Is there a bond in the 3dπ state of OHe⁹⁺?

An electron in ℝ³ has H = −½Δ − 8/r_A − 2/r_B in atomic units, with A and B fixed R apart. In ξ = (r_A+r_B)/R and η = (r_B−r_A)/R, the level that becomes 3d in the united atom, 3dπ, has axial angular momentum m = 1, no node in ξ and one node in η. With its energy E(R), does W = E + 16/R have a well, or dip under its limit at infinite R?

Bounds are rounded outwards (lower ones down, upper ones up), with distances after "good to" rounded up. The percentage and the limit on t come from the printed numbers, and are rounded down.

2pπ and 3dπ never cross, so at large R they end at −8 (n = 2 on A) and −32/9 (n = 3 on A), 3dπ with parabolic numbers n₁ = 0, n₂ = 1. There W ≈ −32/9 + 14/R − 9/(8R²) + 9/(32R³) (uncertified), which repels at long range through the charges 2 and 7 of the fragments.

With E = −2p²/R², 2r_Ar_B(H−E) is the sum of X = −∂(ξ²−1)∂ + 1/(ξ²−1) + p²(ξ²−1) − 10Rξ on ξ > 1 and Y = −∂(1−η²)∂ + 1/(1−η²) + p²(1−η²) − 6Rη on |η| < 1. X's lowest eigenvalue α and Y's second β grow with p and cancel at the level, so 3dπ lies above a trial energy exactly when α + β > 0 there. On Laguerre and Legendre series, X and Y are diagonal plus a sum of squares. Dropping the squares beyond a cut gives exact floors under α and β, and zeroing the coefficients beyond it gives ceilings. At R = 3.1, cuts at N Laguerre and L Legendre terms give:
N | L | W ≥ | W ≤ | above −32/9?
2 | 3 | −7.78 | 1.71 | undecided
2 | 5 | −0.10 | 1.04 | yes
2 | 7 | 0.75 | 0.87 | yes
2 | 9 | 0.85 | 0.86 | yes

By the virial theorem the product RE falls as R grows, with slope −⟨−½Δ⟩. So a floor under E at R keeps W ≥ −32/9 inwards as far as (RE + 16)/(−32/9). From R = 30:
E(30) ≥ −3.63, so RW ≥ 30×(−3.63) + 16 = −92.9, good to 26.2.
E(26.2) ≥ −3.64, so RW ≥ 26.2×(−3.64) + 16 = −79.368, good to 22.4.
E(22.4) ≥ −3.65, so RW ≥ 22.4×(−3.65) + 16 = −65.76, good to 18.5.
E(18.5) ≥ −3.67, so RW ≥ 18.5×(−3.67) + 16 = −51.895, good to 14.6.
E(14.6) ≥ −3.7, so RW ≥ 14.6×(−3.7) + 16 = −38.02, good to 10.7.
E(10.7) ≥ −3.76, so RW ≥ 10.7×(−3.76) + 16 = −24.232, good to 6.9.
E(6.9) ≥ −3.87, so RW ≥ 6.9×(−3.87) + 16 = −10.703, good to 3.1.
E(3.1) ≥ −4.31, so RW ≥ 3.1×(−4.31) + 16 = 2.639, which isn't negative.
These 8 steps (0.1 s) prove W ≥ −32/9 for all R ≤ 30. They exclude neither a well above −32/9 nor one beyond 30. The 14/R alone would allow steps of 14/(32/9) ≈ 3.94; the first is 3.8, and the shortest but the last 3.8.

At R = 3.1, E ≤ −4.306 lies at least 0.75 under −32/9, which is at least 14.5% of the repulsion 16/3.1. Multiplying both charges by t and dividing R by t multiplies E by t² and the repulsion by t³, so 3dπ would dip under its limit for t < 0.145.